# Completing a square for each off-diagonal term: one C–N σ bond and one lone pair of formaldonitrone with its C–N bond stretched to 2.00 Å

Formaldonitrone (CH₃NO, SMILES C=[NH+][O-]), with its C–N bond stretched from 1.29 to 2.00 Å. We keep 4 electrons in 3 localized RHF/cc-pVDZ orbitals, and freeze the other 20. Filled in the mean field: 1 = σ(C–N), 2 = p(C). Empty: 3 = σ*(C–N).

H = Σ h_pq E_pq + ½ Σ (pq|rs) (E_pq E_rs − δ_qr E_ps), where E_pq = a†_p↑ a_q↑ + a†_p↓ a_q↓. It is defined by these rounded integrals, in units of 10 millihartree, with h_pq = h_qp and (pq|rs) = (qp|rs) = (rs|pq). Any others are zero.
h11 = −219, h22 = −141, h33 = −152, h13 = 3
(11|11) = 73, (11|22) = 34, (11|33) = 47, (22|22) = 46, (22|33) = 46, (33|33) = 60
(12|12) = 2, (13|13) = 10, (23|23) = 3
(11|13) = −13, (22|13) = 5, (33|13) = 5
(12|23) = 1

Proved bounds are rounded outwards, the gaps between them come from the printed numbers, and a number after “at most” is rounded up. Means, estimates and other approximate numbers below are rounded one at a time, so a list of them can miss its exact total in the last digit, and one that shows as zero may just be small. The bounds and gains that are used to compare choices come from unrounded coefficients, so a proof with rounded ones can differ from them. Choices that are combined are tuned again together, so their gains do not simply add.

The aim is to bound the lowest energy E with two up and two down electrons from below, by using the Cauchy–Schwarz inequality to trade every term that moves electrons for terms that only count them.

## A trial state

H is small enough to diagonalize numerically, so we use the ground state and its energy to choose a short trial state, allowing up to nine configurations and 30 determinants in all. For an upper bound, mix these configurations, where |↑2↓⟩ means a†_1↑ a†_2↑ a†_2↓ a†_3↓ acting on the vacuum, and so on:
φ1 = |220⟩
φ2 = |022⟩
φ3 = |202⟩
φ4 = |↑2↓⟩ − |↓2↑⟩
The determinant |220⟩ has the energy −2·219 − 2·141 + 73 + 46 + 4·34 − 2·2 = −469. By the Slater–Condon rules, the lower triangle of ⟨φi|H + 469|φj⟩ is
φ1: 0
φ2: 10, 167
φ3: 3, 2, 28
φ4: −2, 34, −2, 148
Take ψ = 50 φ1 − 3 φ2 − 5 φ3 + φ4. Then ⟨ψ|H + 469|ψ⟩ = −2473 and ⟨ψ|ψ⟩ = 2536, so E ≤ −469 − 2473/2536 ≤ −469.97.

## The terms to pay for

Write a1 = a_1↑ and b1 = a_1↓, x1 = a1†a1 and y1 = b1†b1 for their occupations, x1′ = 1 − x1, and so on. Let D be the part of H that is diagonal in these occupations. The ground state can be taken even or odd under reversing all spins. Then a term and its mirror image have the same mean, so we add their coefficients, and we average over each determinant and its mirror image. Measured from −469, D has the values
|220⟩ 0, |2↑↓⟩ 7, |202⟩ 28, |↑2↓⟩ 64, |↑↓2⟩ 72, |022⟩ 167

The amplitude of a single hop can depend on the other occupations. Wherever the hop can act, we can rewrite it by using x + x′ = 1 and the fixed numbers of electrons: the x′ add up to 1 and the y′ add up to 1. We choose the form whose pieces will be cheapest, which usually means factors that are rarely 1 in ψ:
a3†a1: 6 − 26 y1 + 8 x2 + 10 y2 + 10 y3 becomes 34 y1′ − 2 y2′ − 2 y3′

The rest of H is then Σ t (X + X†), with these terms.

| term | X | t | 2t ⟨X⟩ in ψ |
| --- | --- | --- | --- |
| 1 | a1†b2†b1a2 | 2 | 0.00 |
| 2 | a1†b3†b2a2 | 2 | 0.01 |
| 3 | a1†b3†b1a3 | 10 | 0.01 |
| 4 | a2†b2†b1a1 | 2 | 0.02 |
| 5 | a2†b3†b2a1 | 2 | 0.00 |
| 6 | a2†b3†b2a3 | 3 | 0.00 |
| 7 | a3†b3†b1a1 | 10 | −1.18 |
| 8 | a3†b3†b2a2 | 3 | −0.59 |
| 9 | y1′a3†a1 | 34 | −0.08 |
| 10 | y2′a3†a1 | −2 | 0.00 |
| 11 | y3′a3†a1 | −2 | −0.08 |

## Choosing how to factor each term

If X = ±A†B, and α and β are positive with αβ ≥ t², then
α A†A + β B†B + t (X + X†) = (αA ± tB)†(αA ± tB)/α + (β − t²/α) B†B ≥ 0.
So the term can be traded for −α A†A − β B†B, which is diagonal. In a state where these two have the means p and q, the best ratio is α/β = q/p, and the trade costs 2|t| √(pq). We want the factoring with the smallest pq, among those with at most two fermion operators in each factor. To estimate p and q, use ψ, adding 0.001 to the probability of every determinant, without normalizing again, so that none is free.

Term 2, a1†b3†b2a2:
(b3a1)†(b2a2): ⟨x1y3⟩ ≈ 0.0143 and ⟨x2y2⟩ ≈ 0.9941, which costs about 0.48
−(b2†a1)†(b3†a2): ⟨x1y2′⟩ ≈ 0.0119 and ⟨x2y3′⟩ ≈ 0.9882, which costs about 0.43
(a2†a1)†(b3†b2): ⟨x1x2′⟩ ≈ 0.013 and ⟨y2y3′⟩ ≈ 0.989, which costs about 0.45
(b2†b3)†(a1†a2): ⟨y2′y3⟩ ≈ 0.013 and ⟨x1′x2⟩ ≈ 0.007, which costs about 0.04
−(a2†b3)†(a1†b2): ⟨x2′y3⟩ ≈ 0.012 and ⟨x1′y2⟩ ≈ 0.006, which costs about 0.03
(a2†b2†)†(a1†b3†): ⟨x2′y2′⟩ ≈ 0.0109 and ⟨x1′y3′⟩ ≈ 0.0014, which costs about 0.02
Take (a2†b2†)†(a1†b3†).

Term 3, a1†b3†b1a3:
(b3a1)†(b1a3): ⟨x1y3⟩ ≈ 0.0143 and ⟨x3y1⟩ ≈ 0.0143, which costs about 0.29
−(b1†a1)†(b3†a3): ⟨x1y1′⟩ ≈ 0.0024 and ⟨x3y3′⟩ ≈ 0.0024, which costs about 0.05
(a3†a1)†(b3†b1): ⟨x1x3′⟩ ≈ 0.989 and ⟨y1y3′⟩ ≈ 0.989, which costs about 19.78
(b1†b3)†(a1†a3): ⟨y1′y3⟩ ≈ 0.007 and ⟨x1′x3⟩ ≈ 0.007, which costs about 0.14
−(a3†b3)†(a1†b1): ⟨x3′y3⟩ ≈ 0.0024 and ⟨x1′y1⟩ ≈ 0.0024, which costs about 0.05
(a3†b1†)†(a1†b3†): ⟨x3′y1′⟩ ≈ 0.0014 and ⟨x1′y3′⟩ ≈ 0.0014, which costs about 0.03
Take (a3†b1†)†(a1†b3†).

Term 7, a3†b3†b1a1:
(b3a3)†(b1a1): ⟨x3y3⟩ ≈ 0.0174 and ⟨x1y1⟩ ≈ 0.9997, which costs about 2.64
−(b1†a3)†(b3†a1): ⟨x3y1′⟩ ≈ 0.00555 and ⟨x1y3′⟩ ≈ 0.98780, which costs about 1.48
(a1†a3)†(b3†b1): ⟨x1′x3⟩ ≈ 0.007 and ⟨y1y3′⟩ ≈ 0.989, which costs about 1.66
(b1†b3)†(a3†a1): ⟨y1′y3⟩ ≈ 0.007 and ⟨x1x3′⟩ ≈ 0.989, which costs about 1.66
−(a1†b3)†(a3†b1): ⟨x1′y3⟩ ≈ 0.00555 and ⟨x3′y1⟩ ≈ 0.98780, which costs about 1.48
(a1†b1†)†(a3†b3†): ⟨x1′y1′⟩ ≈ 0.00455 and ⟨x3′y3′⟩ ≈ 0.98680, which costs about 1.34
Take (a1†b1†)†(a3†b3†).

Term 9, y1′a3†a1:
(b1†a3)†(b1†a1): ⟨x3y1′⟩ ≈ 0.0055 and ⟨x1y1′⟩ ≈ 0.0024, which costs about 0.25
−(a1†b1†)†(a3†b1†): ⟨x1′y1′⟩ ≈ 0.0045 and ⟨x3′y1′⟩ ≈ 0.0014, which costs about 0.17
(y1′)†(a3†a1): ⟨y1′⟩ ≈ 0.006943 and ⟨x1x3′⟩ ≈ 0.989199, which costs about 5.64
(a1†a3)†(y1′): ⟨x1′x3⟩ ≈ 0.0069 and ⟨y1′⟩ ≈ 0.0069, which costs about 0.47
Take −(a1†b1†)†(a3†b1†).

## Balancing the squares

Factor the other terms by the same rule. The bound will be the lowest value of what is left of D, so no determinant may be lowered too far. Each proof is tuned with a small margin for rounding and a slight preference for small α and β, which can lower its bound a little. With the ratios that suit ψ, |↑2↓⟩ would be left at about −6.1. Shifting the ratios numerically, to make the lowest value as high as possible, gives these.

| term | t | X | α A†A | β B†B | slack in ψ |
| --- | --- | --- | --- | --- | --- |
| 1 | 2 | (a2†b1†)†(a1†b2†) | 2 x2′y1′ | 2 x1′y2′ | 0.00 |
| 2 | 2 | (a2†b2†)†(a1†b3†) | 0.76 x2′y2′ | 5.3 x1′y3′ | 0.02 |
| 3 | 10 | (a3†b1†)†(a1†b3†) | 10 x3′y1′ | 10 x1′y3′ | 0.02 |
| 4 | 2 | (a1†b1†)†(a2†b2†) | 3.19 x1′y1′ | 1.26 x2′y2′ | 0.05 |
| 5 | 2 | (a1†b2†)†(a2†b3†) | 2 x1′y2′ | 2 x2′y3′ | 0.00 |
| 6 | 3 | (a3†b2†)†(a2†b3†) | 3 x3′y2′ | 3 x2′y3′ | 0.00 |
| 7 | 10 | (a1†b1†)†(a3†b3†) | 143 x1′y1′ | 0.7 x3′y3′ | 0.01 |
| 8 | 3 | (a2†b2†)†(a3†b3†) | 27 x2′y2′ | 0.34 x3′y3′ | 0.01 |
| 9 | 34 | −(a1†b1†)†(a3†b1†) | 20.47 x1′y1′ | 56.5 x3′y1′ | 0.01 |
| 10 | −2 | −(a1†b2†)†(a3†b2†) | 2 x1′y2′ | 2 x3′y2′ | 0.00 |
| 11 | −2 | −(a1†b3†)†(a3†b3†) | 47 x1′y3′ | 0.09 x3′y3′ | 0.03 |

What is left of D is
|220⟩ −1.13, |2↑↓⟩ 2, |202⟩ −1.02, |↑2↓⟩ −0.4, |↑↓2⟩ 68, |022⟩ 0.34
Its lowest value gives E ≥ −469 − 1.13 = −470.13. That is at most 0.16 below the upper bound. The slacks in the table account for 0.15, and determinants that are left above the lowest for 0.01.

## Looking for better squares

No ratios can do much better with these squares, because they can't rule out a mixture of determinants with about these probabilities, each including its mirror image, in which the terms lower the energy by as much as the squares allow:
|220⟩ 0.980, |202⟩ 0.012, |↑2↓⟩ 0.0034, |022⟩ 0.0047
These are rounded, and any under 0.000001 are left out, so they may not add up to exactly 1.

A new square can help only if it rules that mixture out.
- Another factoring can help only if its pq is smaller for the mixture.
- Putting 1 = a†a + aa† between A† and B, for any spin orbital, gives factors with one more fermion operator, which lower fewer determinants.
- A square of two products lets its term lower the energy, whatever its sign in ψ. If the term doesn't really lower the energy, add a third product that cancels the other two on ψ. Its cross terms change other terms' coefficients.

For each term, we scan all the other factorings, and all the ways to insert 1 just once in its present factoring, to find which cost least for the mixture. We also scan the terms' factors for a third product that cancels well. The candidates are the most promising few of each kind, judged by their costs and by the terms' signs in ψ.

With the best unrounded ratios, the squares so far give about −470.11. Here are the candidates that the scan picks, with costs from the unrounded probabilities, and each with the rise from that when all the ratios are balanced again (computed, not proved).
1. Factor some of term 1 as −(b1†a1)†(b2†a2). Its cost for the mixture goes from 0.00 to 0.00. Rise: 0.00.
2. Factor some of term 3 as −(b1†a1)†(b3†a3). Its cost for the mixture goes from 0.03 to 0.03. Rise: 0.00.
3. Square a3†b1† + a1†b3† − 0.67 a1†b1† for term 3. That term's full cost for the mixture is 0.03, and it contributes 0.01 in ψ. Rise: 0.05.
4. Square a1†b1† + a2†b2† + 0.16 a3†b3† for term 4. That term's full cost for the mixture is 0.03, and it contributes 0.02 in ψ. Rise: 0.06.
5. Square a1†b1† − a3†b1† − 2 a1†b3† for term 9. That term's full cost for the mixture is 0.19, and it contributes −0.08 in ψ. Rise: 0.05.
We add them in turn, largest rise first, and keep up to four that each gain more than 0.03 plus 6% of the gap to the upper bound, both alone and on top of those already kept. If together they close less than 15% of that gap, we keep none.
Take candidates 3 and 4, for a bound of about −470.01.

We scan again, and try four candidates, but none adds enough to keep. The best would raise the bound by about 0.02 (computed, not proved).

## The improved proof

With |A|² = A†A, subtract
15.1|a1†b1† + a2†b2† + 0.16 a3†b3†|², which takes 15.1 x1′y1′ + 15.1 x2′y2′ + 0.38656 x3′y3′ from D
10|a3†b1† + a1†b3† − 0.67 a1†b1†|², which takes 10 x3′y1′ + 10 x1′y3′ + 4.489 x1′y1′ from D
That leaves t = 0 for term 3, t = −13.1 for term 4, t = 7.584 for term 7, t = 0.584 for term 8 and t = 20.6 for term 9.

| term | t | X | α A†A | β B†B | slack in ψ |
| --- | --- | --- | --- | --- | --- |
| 1 | 2 | (a2†b1†)†(a1†b2†) | 2 x2′y1′ | 2 x1′y2′ | 0.00 |
| 2 | 2 | (a2†b2†)†(a1†b3†) | 0.61 x2′y2′ | 6.6 x1′y3′ | 0.02 |
| 4 | −13.1 | (a1†b1†)†(a2†b2†) | 21.8 x1′y1′ | 7.88 x2′y2′ | 0.00 |
| 5 | 2 | (a1†b2†)†(a2†b3†) | 2 x1′y2′ | 2 x2′y3′ | 0.00 |
| 6 | 3 | (a3†b2†)†(a2†b3†) | 3 x3′y2′ | 3 x2′y3′ | 0.00 |
| 7 | 7.584 | (a1†b1†)†(a3†b3†) | 115 x1′y1′ | 0.51 x3′y3′ | 0.01 |
| 8 | 0.584 | (a2†b2†)†(a3†b3†) | 5.3 x2′y2′ | 0.07 x3′y3′ | 0.01 |
| 9 | 20.6 | −(a1†b1†)†(a3†b1†) | 10.26 x1′y1′ | 41.4 x3′y1′ | 0.00 |
| 10 | −2 | −(a1†b2†)†(a3†b2†) | 2 x1′y2′ | 2 x3′y2′ | 0.00 |
| 11 | −2 | −(a1†b3†)†(a3†b3†) | 61 x1′y3′ | 0.07 x3′y3′ | 0.01 |

What is left of D is
|220⟩ −1.03656, |2↑↓⟩ 2, |202⟩ −0.89, |↑2↓⟩ −0.5, |↑↓2⟩ 68, |022⟩ 0.351
Its lowest value gives E ≥ −469 − 1.03656 = −470.03656. That is at most 0.07 below the upper bound. The slacks in the table account for 0.05, the squares of three products for 0.00, and determinants that are left above the lowest for 0.01. Rounding accounts for the remaining 0.01.

## Result

So, rounding outwards, −470.04 ≤ E ≤ −469.97 is proved for this Hamiltonian. The window is 0.07 wide (about 0.70 millihartree), against the 0.97 by which the upper bound lies below the lowest determinant. Diagonalizing in floating point gives E ≈ −469.98, which isn't part of the proof.

# The same method for 4 electrons in 4 orbitals of adenine

Adenine (C₅H₅N₅, SMILES Nc1ncnc2[nH]cnc12, with its heavy atoms numbered from the left). Bond lengths in Å: N5–C6 1.33; C2–C10, C6–C10 1.41; N7–H14 1.01. We keep 4 electrons in 4 localized RHF/6-31G orbitals, and freeze the other 66. Filled in the mean field: 1 = σ(N7–H14), 2 = π(C2–C10–C6). Empty: 3 = π*(N5–C6–C10), 4 = σ*(N7–H14). Only the repulsion integrals that round to at least 20 millihartree in size are kept, and the mean field of the others is included in h.

H = Σ h_pq E_pq + ½ Σ (pq|rs) (E_pq E_rs − δ_qr E_ps), where E_pq = a†_p↑ a_q↑ + a†_p↓ a_q↓. It is defined by these rounded integrals, in units of 10 millihartree, with h_pq = h_qp and (pq|rs) = (qp|rs) = (rs|pq). Any others are zero.
h11 = −208, h22 = −125, h33 = −93, h44 = −102, h14 = −12, h23 = 2
(11|11) = 77, (11|22) = 20, (11|33) = 29, (11|44) = 69, (22|22) = 41, (22|33) = 36, (22|44) = 19, (33|33) = 45, (33|44) = 26, (44|44) = 68
(14|14) = 17, (23|23) = 7
(11|14) = 6, (11|23) = −3, (22|14) = 3, (22|23) = 4, (33|14) = 5, (33|23) = −4, (44|23) = −3

The aim is to bound the lowest energy E with two up and two down electrons from below, by using the Cauchy–Schwarz inequality to trade every term that moves electrons for terms that only count them.

## A trial state

H is small enough to diagonalize numerically, so we use the ground state and its energy to choose a short trial state, allowing up to nine configurations and 30 determinants in all. For an upper bound, mix these configurations, where |2200⟩ means a†_1↑ a†_1↓ a†_2↑ a†_2↓ acting on the vacuum, and so on:
φ1 = |2200⟩
φ2 = |0202⟩
φ3 = |2020⟩
The determinant |2200⟩ has the energy −2·208 − 2·125 + 77 + 41 + 4·20 = −468. By the Slater–Condon rules, the lower triangle of ⟨φi|H + 468|φj⟩ is
φ1: 0
φ2: 17, 199
φ3: 7, 0, 104
Take ψ = 50 φ1 − 4 φ2 − 3 φ3. Then ⟨ψ|H + 468|ψ⟩ = −4780 and ⟨ψ|ψ⟩ = 2525, so E ≤ −468 − 4780/2525 ≤ −469.89.

## The terms to pay for

The ground state can be taken even or odd under reversing all spins. Then a term and its mirror image have the same mean, so we add their coefficients, and we average over each determinant and its mirror image. Measured from −468, D has the values
|2200⟩ 0, |2↑↓0⟩ 45, |2↑0↓⟩ 82, |↑2↓0⟩ 92, |↑20↓⟩ 96, |2020⟩ 104, |↑↓↓↑⟩ 115, |↑↓20⟩ 137, |20↑↓⟩ 139, |↑↓↑↓⟩ 139, |↑↑↓↓⟩ 139, |↑↓02⟩ 178, |02↑↓⟩ 193, |↑02↓⟩ 196, |0202⟩ 199, |↑0↓2⟩ 233, |2002⟩ 235, |0↑2↓⟩ 236, |0↑↓2⟩ 240, |0220⟩ 248, |0022⟩ 295

The amplitude of a single hop can depend on the other occupations. Wherever the hop can act, we can rewrite it by using x + x′ = 1 and the fixed numbers of electrons: the x add up to 2 and the y add up to 2. We choose the form whose pieces will be cheapest, which usually means factors that are rarely 1 in ψ:
a3†a2: 4 − 6 x1 − 6 y1 + 8 y2 − 8 y3 − 6 x4 − 6 y4 becomes −14 y2′ − 2 y3
a4†a1: −24 + 12 y1 + 6 x2 + 6 y2 + 10 x3 + 10 y3 becomes −6 y1′ + 4 x2′ + 4 y3 − 6 y4

The rest of H is then Σ t (X + X†), with these terms.

| term | X | t | 2t ⟨X⟩ in ψ |
| --- | --- | --- | --- |
| 1 | a1†b4†b1a4 | 17 | 0.00 |
| 2 | a2†b3†b2a3 | 7 | 0.00 |
| 3 | a3†b3†b2a2 | 7 | −0.83 |
| 4 | a4†b4†b1a1 | 17 | −2.69 |
| 5 | y2′a3†a2 | −14 | 0.00 |
| 6 | y3a3†a2 | −2 | 0.00 |
| 7 | y1′a4†a1 | −6 | 0.00 |
| 8 | x2′a4†a1 | 4 | 0.00 |
| 9 | y3a4†a1 | 4 | 0.00 |
| 10 | y4a4†a1 | −6 | 0.00 |

## Choosing how to factor each term

Term 1, a1†b4†b1a4:
(b4a1)†(b1a4): ⟨x1y4⟩ ≈ 0.009 and ⟨x4y1⟩ ≈ 0.009, which costs about 0.31
−(b1†a1)†(b4†a4): ⟨x1y1′⟩ ≈ 0.009 and ⟨x4y4′⟩ ≈ 0.009, which costs about 0.31
(a4†a1)†(b4†b1): ⟨x1x4′⟩ ≈ 1.0057 and ⟨y1y4′⟩ ≈ 1.0057, which costs about 34.19
(b1†b4)†(a1†a4): ⟨y1′y4⟩ ≈ 0.0183 and ⟨x1′x4⟩ ≈ 0.0183, which costs about 0.62
−(a4†b4)†(a1†b1): ⟨x4′y4⟩ ≈ 0.009 and ⟨x1′y1⟩ ≈ 0.009, which costs about 0.31
(a4†b1†)†(a1†b4†): ⟨x4′y1′⟩ ≈ 0.009 and ⟨x1′y4′⟩ ≈ 0.009, which costs about 0.31
Take (b4a1)†(b1a4).

Term 3, a3†b3†b2a2:
(b3a3)†(b2a2): ⟨x3y3⟩ ≈ 0.01256 and ⟨x2y2⟩ ≈ 1.00544, which costs about 1.57
−(b2†a3)†(b3†a2): ⟨x3y2′⟩ ≈ 0.01256 and ⟨x2y3′⟩ ≈ 1.00544, which costs about 1.57
(a2†a3)†(b3†b2): ⟨x2′x3⟩ ≈ 0.01556 and ⟨y2y3′⟩ ≈ 1.00844, which costs about 1.75
(b2†b3)†(a3†a2): ⟨y2′y3⟩ ≈ 0.01556 and ⟨x2x3′⟩ ≈ 1.00844, which costs about 1.75
−(a2†b3)†(a3†b2): ⟨x2′y3⟩ ≈ 0.01256 and ⟨x3′y2⟩ ≈ 1.00544, which costs about 1.57
(a2†b2†)†(a3†b3†): ⟨x2′y2′⟩ ≈ 0.01256 and ⟨x3′y3′⟩ ≈ 1.00544, which costs about 1.57
Take (b3a3)†(b2a2).

Term 4, a4†b4†b1a1:
(b4a4)†(b1a1): ⟨x4y4⟩ ≈ 0.01534 and ⟨x1y1⟩ ≈ 1.00266, which costs about 4.22
−(b1†a4)†(b4†a1): ⟨x4y1′⟩ ≈ 0.01534 and ⟨x1y4′⟩ ≈ 1.00266, which costs about 4.22
(a1†a4)†(b4†b1): ⟨x1′x4⟩ ≈ 0.01834 and ⟨y1y4′⟩ ≈ 1.00566, which costs about 4.62
(b1†b4)†(a4†a1): ⟨y1′y4⟩ ≈ 0.01834 and ⟨x1x4′⟩ ≈ 1.00566, which costs about 4.62
−(a1†b4)†(a4†b1): ⟨x1′y4⟩ ≈ 0.01534 and ⟨x4′y1⟩ ≈ 1.00266, which costs about 4.22
(a1†b1†)†(a4†b4†): ⟨x1′y1′⟩ ≈ 0.01534 and ⟨x4′y4′⟩ ≈ 1.00266, which costs about 4.22
Take (b4a4)†(b1a1).

Term 5, y2′a3†a2:
(b2†a3)†(b2†a2): ⟨x3y2′⟩ ≈ 0.013 and ⟨x2y2′⟩ ≈ 0.009, which costs about 0.30
−(a2†b2†)†(a3†b2†): ⟨x2′y2′⟩ ≈ 0.013 and ⟨x3′y2′⟩ ≈ 0.009, which costs about 0.30
(y2′)†(a3†a2): ⟨y2′⟩ ≈ 0.0216 and ⟨x2x3′⟩ ≈ 1.0084, which costs about 4.13
(a2†a3)†(y2′): ⟨x2′x3⟩ ≈ 0.0156 and ⟨y2′⟩ ≈ 0.0216, which costs about 0.51
Take (b2†a3)†(b2†a2).

Term 9, y3a4†a1:
(b3a4)†(b3a1): ⟨x4y3⟩ ≈ 0.009 and ⟨x1y3⟩ ≈ 0.013, which costs about 0.09
−(a1†b3)†(a4†b3): ⟨x1′y3⟩ ≈ 0.009 and ⟨x4′y3⟩ ≈ 0.013, which costs about 0.09
(y3)†(a4†a1): ⟨y3⟩ ≈ 0.0216 and ⟨x1x4′⟩ ≈ 1.0057, which costs about 1.18
(a1†a4)†(y3): ⟨x1′x4⟩ ≈ 0.018 and ⟨y3⟩ ≈ 0.022, which costs about 0.16
Take (b3a4)†(b3a1).

## Balancing the squares

Factor the other terms by the same rule. With the ratios that suit ψ, |2200⟩ would be left at about −2.9. Shifting the ratios numerically, to make the lowest value as high as possible, gives these.

| term | t | X | α A†A | β B†B | slack in ψ |
| --- | --- | --- | --- | --- | --- |
| 1 | 17 | (b4a1)†(b1a4) | 17 x1y4 | 17 x4y1 | 0.00 |
| 2 | 7 | (b3a2)†(b2a3) | 7 x2y3 | 7 x3y2 | 0.00 |
| 3 | 7 | (b3a3)†(b2a2) | 87 x3y3 | 0.57 x2y2 | 0.05 |
| 4 | 17 | (b4a4)†(b1a1) | 141 x4y4 | 2.05 x1y1 | 0.24 |
| 5 | −14 | (b2†a3)†(b2†a2) | 14.8 x3y2′ | 13.25 x2y2′ | 0.05 |
| 6 | −2 | (b3a3)†(b3a2) | 0.27 x3y3 | 15 x2y3 | 0.00 |
| 7 | −6 | (b1†a4)†(b1†a1) | 5.96 x4y1′ | 6.05 x1y1′ | 0.04 |
| 8 | 4 | (a1†a2†)†(a2†a4†) | 20 x1′x2′ | 0.8 x2′x4′ | 0.00 |
| 9 | 4 | (b3a4)†(b3a1) | 20 x4y3 | 0.8 x1y3 | 0.00 |
| 10 | −6 | (b4a4)†(b4a1) | 4.25 x4y4 | 8.49 x1y4 | 0.03 |

What is left of D is
|2200⟩ −2.62, |2↑↓0⟩ 21.025, |2↑0↓⟩ 52.08, |↑2↓0⟩ 73.505, |↑20↓⟩ 71.16, |2020⟩ −1.72, |↑↓↓↑⟩ 84.57, |↑↓20⟩ 17.38, |20↑↓⟩ 97.505, |↑↓↑↓⟩ 83.205, |↑↑↓↓⟩ 83.205, |↑↓02⟩ −1.125, |02↑↓⟩ 164.95, |↑02↓⟩ 48.86, |0202⟩ 47.22, |↑0↓2⟩ 32.7, |2002⟩ 45.21, |0↑2↓⟩ 97.225, |0↑↓2⟩ 47.665, |0220⟩ 131.16, |0022⟩ 1.72
Its lowest value gives E ≥ −468 − 2.62 = −470.62. That is at most 0.73 below the upper bound. The slacks in the table account for 0.41, and determinants that are left above the lowest for 0.32.

## Looking for better squares

No ratios can do much better with these squares, because they can't rule out a mixture of determinants with about these probabilities, each including its mirror image, in which the terms lower the energy by as much as the squares allow:
|2200⟩ 0.980, |2020⟩ 0.0059, |↑↓20⟩ 0.000018, |↑↓02⟩ 0.014, |0022⟩ 0.00022
These are rounded, and any under 0.000001 are left out, so they may not add up to exactly 1.

With the best unrounded ratios, the squares so far give about −470.58. Here are the candidates that the scan picks, with costs from the unrounded probabilities, and each with the rise from that when all the ratios are balanced again (computed, not proved).
1. Factor some of term 1 as −(b1†a1)†(b4†a4). Its cost for the mixture goes from 0.23 to 0.00. Rise: 0.19.
2. Insert x2 + x2′ in term 1, for −(b4a2a1)†(b1a4a2) + (a2†b4a1)†(a2†b1a4). Its cost for the mixture goes from 0.23 to 0.00. Rise: 0.16.
3. Factor some of term 4 as (a1†b1†)†(a4†b4†). Its cost for the mixture goes from 4.00 to 0.50. Rise: 0.56.
4. Insert x1 + x1′ in term 4, for −(a1†b4a4)†(x1b1). Its cost for the mixture goes from 4.00 to 2.85. Rise: 0.56.
5. Insert y3 + y3′ in term 5, for (b2†b3a3)†(b2†b3a2) + (b2†b3†a3)†(b2†b3†a2). Its cost for the mixture goes from 0.18 to 0.01. Rise: 0.12.
Take candidate 3, for a bound of about −470.02.

What can't be ruled out now is a mixture of determinants with about these probabilities, each including its mirror image, in which the terms lower the energy by as much as the squares allow:
|2200⟩ 0.990, |2↑0↓⟩ 0.000021, |2020⟩ 0.0011, |↑↓20⟩ 0.0011, |↑↓02⟩ 0.000044, |0202⟩ 0.0030, |0↑2↓⟩ 0.000036, |0022⟩ 0.0043
These are rounded, and any under 0.000001 are left out, so they may not add up to exactly 1.

With the best unrounded ratios, the squares so far give about −470.02. Here are the candidates that the scan picks, with costs from the unrounded probabilities, and each with the rise from that when all the ratios are balanced again (computed, not proved).
1. Factor some of term 3 as (a2†b2†)†(a3†b3†). Its cost for the mixture goes from 1.13 to 1.02. Rise: 0.01.
2. Insert x1 + x1′ in term 3, for (b3a3a1)†(b2a2a1) + (a1†b3a3)†(a1†b2a2). Its cost for the mixture goes from 1.13 to 0.62. Rise: 0.06.
3. Insert x2 + x2′ in term 4, for −(b4a4a2)†(b1a2a1) + (a2†b4a4)†(a2†b1a1). Its cost for the mixture goes from 2.89 to 1.93. Rise: 0.05.
4. Factor some of term 5 as −(a2†b2†)†(a3†b2†). Its cost for the mixture goes from 0.05 to 0.01. Rise: 0.01.
5. Insert x3 + x3′ in term 5, for −(x3b2†)†(a3†b2†a2). Its cost for the mixture goes from 0.05 to 0.01. Rise: 0.01.
Take candidate 2, for a bound of about −469.96.

We allow only two rounds, so we stop here.

## The improved proof

| term | t | X | α A†A | β B†B | slack in ψ |
| --- | --- | --- | --- | --- | --- |
| 1 | 17 | (b4a1)†(b1a4) | 17 x1y4 | 17 x4y1 | 0.00 |
| 2 | 7 | (b3a2)†(b2a3) | 7 x2y3 | 7 x3y2 | 0.00 |
| 3 | 7 | (b3a3a1)†(b2a2a1) | 95 x1x3y3 | 0.52 x1x2y2 | 0.02 |
| 3 | 7 | (a1†b3a3)†(a1†b2a2) | 55.3 x1′x3y3 | 0.89 x1′x2y2 | 0.01 |
| 4 | 6.7 | (b4a4)†(b1a1) | 78 x4y4 | 0.58 x1y1 | 0.01 |
| 4 | 10.3 | (a1†b1†)†(a4†b4†) | 120 x1′y1′ | 0.89 x4′y4′ | 0.01 |
| 5 | −14 | (b2†a3)†(b2†a2) | 4.84 x3y2′ | 40.5 x2y2′ | 0.02 |
| 6 | −2 | (b3a3)†(b3a2) | 0.71 x3y3 | 5.7 x2y3 | 0.00 |
| 7 | −6 | (b1†a4)†(b1†a1) | 0.71 x4y1′ | 51 x1y1′ | 0.00 |
| 8 | 4 | (a1†a2†)†(a2†a4†) | 11.5 x1′x2′ | 1.4 x2′x4′ | 0.00 |
| 9 | 4 | (b3a4)†(b3a1) | 11.5 x4y3 | 1.4 x1y3 | 0.00 |
| 10 | −6 | (b4a4)†(b4a1) | 0.71 x4y4 | 51 x1y4 | 0.00 |

What is left of D is
|2200⟩ −1.99, |2↑↓0⟩ 12.03, |2↑0↓⟩ 18.67, |↑2↓0⟩ 54.355, |↑20↓⟩ 27.295, |2020⟩ −0.82, |↑↓↓↑⟩ 60.025, |↑↓20⟩ 0.83, |20↑↓⟩ 86.35, |↑↓↑↓⟩ 34.45, |↑↑↓↓⟩ 34.45, |↑↓02⟩ 10.685, |02↑↓⟩ 56.155, |↑02↓⟩ 34.4, |0202⟩ −1.31, |↑0↓2⟩ 71.315, |2002⟩ 70.71, |0↑2↓⟩ 15.615, |0↑↓2⟩ −1.02, |0220⟩ 50.51, |0022⟩ 11.73
Its lowest value gives E ≥ −468 − 1.99 = −469.99. That is at most 0.10 below the upper bound. The slacks in the table account for 0.07, and determinants that are left above the lowest for 0.01. Rounding accounts for the remaining 0.02.

## Result

So −469.99 ≤ E ≤ −469.89 is proved for this Hamiltonian. The window is 0.10 wide (about 1.0 millihartree), against the 1.89 by which the upper bound lies below the lowest determinant. Diagonalizing in floating point gives E ≈ −469.93, which isn't part of the proof.